Classical spins with Kitaev and off-diagonal terms on the honeycomb lattice, with J₁, K₁, Γ₁ and J₂

The infinite honeycomb lattice consists of the integer points (x, y) with x − y not divisible by 3, with metric R² = x² + xy + y². Each site has a classical unit vector S in three dimensions, and each pair of class 1 has the energy J₁ S·S′ + K₁ S_γS′_γ − Γ₁ n_αn_β(S_αS′_β + S_βS′_α) and each pair of class 2 has the energy J₂ S·S′. For the separation (x, y) from S to S′, n is the shortest integer vector along (x + y, −x, −y), γ is the axis on which n vanishes, and α, β are the axes on which n is not zero.

class | R² | example | pairs per site
1 | 1 | (1,0) to (0,1) | 3/2
2 | 3 | (2,0) to (0,1) | 3

Bound the ground-state energy per site, E₀, for (J₁, K₁, Γ₁, J₂) = (5, −1, 1, 3), (6, 6, 2, 3), (5, −6, 1, −2) and (−1, −2, −3, 1).

Decimal bounds are rounded outwards (lower ones down, upper ones up). Gaps come from the printed bounds.

The Luttinger–Tisza method relaxes |S| = 1 on every site to ⟨|S|²⟩ = 1 on average. The energy is then a quadratic form in Fourier modes, so E₀ ≥ min λ(k), where λ is the lowest eigenvalue of Λ = ½ Σ M e^(ik·r), summed over the separations r from one sublattice to another, with M the matrix of a bond S·MS′. Here k·r = ux + vy, and the sublattices are those of (0,1) and (1,0). The nonzero upper entries are
Λ(1x,1x) = Λ(1y,1y) = Λ(1z,1z) = Λ(2x,2x) = Λ(2y,2y) = Λ(2z,2z) = J₂(cos(2u−v) + cos(u+v) + cos(u−2v))
Λ(1x,2x) = (1/2)J₁(e^(i(u−v)) + e^(iv) + e^(−iu)) + (1/2)K₁ e^(i(u−v))
Λ(1x,2y) = Λ(1y,2x) = (1/2)Γ₁ e^(−iu)
Λ(1x,2z) = Λ(1z,2x) = (1/2)Γ₁ e^(iv)
Λ(1y,2y) = (1/2)J₁(e^(i(u−v)) + e^(iv) + e^(−iu)) + (1/2)K₁ e^(iv)
Λ(1y,2z) = Λ(1z,2y) = (1/2)Γ₁ e^(i(u−v))
Λ(1z,2z) = (1/2)J₁(e^(i(u−v)) + e^(iv) + e^(−iu)) + (1/2)K₁ e^(−iu)

Symmetric points of the zone, with some exact eigenvalues, are:
k₁ = (0°, 0°): (6J₂ − 3J₁ − K₁ − 2Γ₁)/2, (Γ₁ + 6J₂ − 3J₁ − K₁)/2 (×2), (3J₁ + K₁ − Γ₁ + 6J₂)/2 (×2), (3J₁ + K₁ + 2Γ₁ + 6J₂)/2
k₂ = (120°, 0°): (−K₁ − 2Γ₁ − 3J₂)/2, (K₁ − Γ₁ − 3J₂)/2 (×2), (Γ₁ − K₁ − 3J₂)/2 (×2), (K₁ + 2Γ₁ − 3J₂)/2
k₃ = (120°, 60°): (−J₁ − K₁ − Γ₁ − 2J₂)/2, (J₁ + K₁ + Γ₁ − 2J₂)/2, and four more

For (5, −1, 1, 3), the largest singular value of M is 6 in class 1 and 3 in class 2, so term by term E₀ ≥ −(3/2)·6 − 3·3 = −18.
In floating point, λ = 1, −11/2, −6.2808 at the symmetric points. The least found is −6.3112, at k = (82.1°, −37.9°). A grid of N steps along each reciprocal period misses at most B(2π/N)²/8, where B sums bounds on Λ's second derivatives in those phases. With B = 142/9, the grids N = 8, 64, 8192 (refined only where needed, in interval arithmetic) have the least λ = −6.2808, −6.3112, −6.3112, and so prove E₀ ≥ −7.5, −6.331, −6.3113, in 0.5 s. The eigenvector there is elliptical, with axis ratio 0.062 on the first sublattice.
Collinear spins with periods (1,1), (3,−3), pointing along [1859,522,522] at (1,0), (0,1); [−1859,−522,−522] at (2,0), (0,2), have energies per site, coupling by coupling, of (−5/2, −0.36379, −0.41699, −3) and E ≤ −6.2807. So −6.3113 ≤ E₀ ≤ −6.2807. Relative to the size of the upper bound, the gaps were 187% (terms) and 0.49% (Luttinger–Tisza).

For (6, 6, 2, 3), the largest singular value of M is 12 in class 1 and 3 in class 2, so term by term E₀ ≥ −(3/2)·12 − 3·3 = −27.
Here λ = −5, −19/2, −10 at the symmetric points. The least found is −10, at k₃. With B = 172/9, the grids N = 8, 64, 8192 each have the least λ = −10, and so prove E₀ ≥ −11.5, −10.024, −10.0001, in 0.3 s.
Collinear spins with periods (1,1), (3,−3), pointing along [0,−1,1] at (1,0), (0,1); [0,1,−1] at (2,0), (0,2), have energies (−3, −3, −1, −3) and E = −10. So −10.0001 ≤ E₀ ≤ −10. The gaps were 170% (terms) and 0.0010% (Luttinger–Tisza, all from the grid and rounding).

For (5, −6, 1, −2), the largest singular value of M is 6 in class 1 and 2 in class 2, so term by term E₀ ≥ −(3/2)·6 − 3·2 = −15.
Here λ = −23/2, −1/2, −3.5760 at the symmetric points. The least found is −23/2, at k₁. With B = 103/9, the grids N = 8, 64, 8192 each have the least λ = −23/2, and so prove E₀ ≥ −12.39, −11.514, −11.5001.
Collinear spins with periods (1,1), (−1,2), pointing along [−1,−1,−1] at (1,0); [1,1,1] at (0,1), have energies (−15/2, 3, −1, −6) and E = −23/2. So −11.5001 ≤ E₀ ≤ −23/2. The gaps were 30% (terms) and 0.00087% (Luttinger–Tisza, all from the grid and rounding).

For (−1, −2, −3, 1), the largest singular value of M is 4 in class 1 and 1 in class 2, so term by term E₀ ≥ −(3/2)·4 − 3·1 = −9.
Here λ = −5/2, −11/2, −4 at the symmetric points. The least found is −11/2, at k₂. With B = 59/9, the grids N = 8, 64, 8192 have the least λ = −5.3300, −5.49704, −5.5000, and so prove E₀ ≥ −5.84, −5.5050, −5.5001.
Coplanar spins with periods (3,0), (0,3), pointing along [1,−1,0] at (1,0); [1,0,−1] at (0,1); [−1,1,0] at (2,0); [−1,0,1] at (0,2); [0,1,−1] at (2,1); [0,−1,1] at (1,2), have energies (0, −1, −3, −3/2) and E = −11/2. So −5.5001 ≤ E₀ ≤ −11/2. The gaps were 64% (terms) and 0.0018% (Luttinger–Tisza, all from the grid and rounding).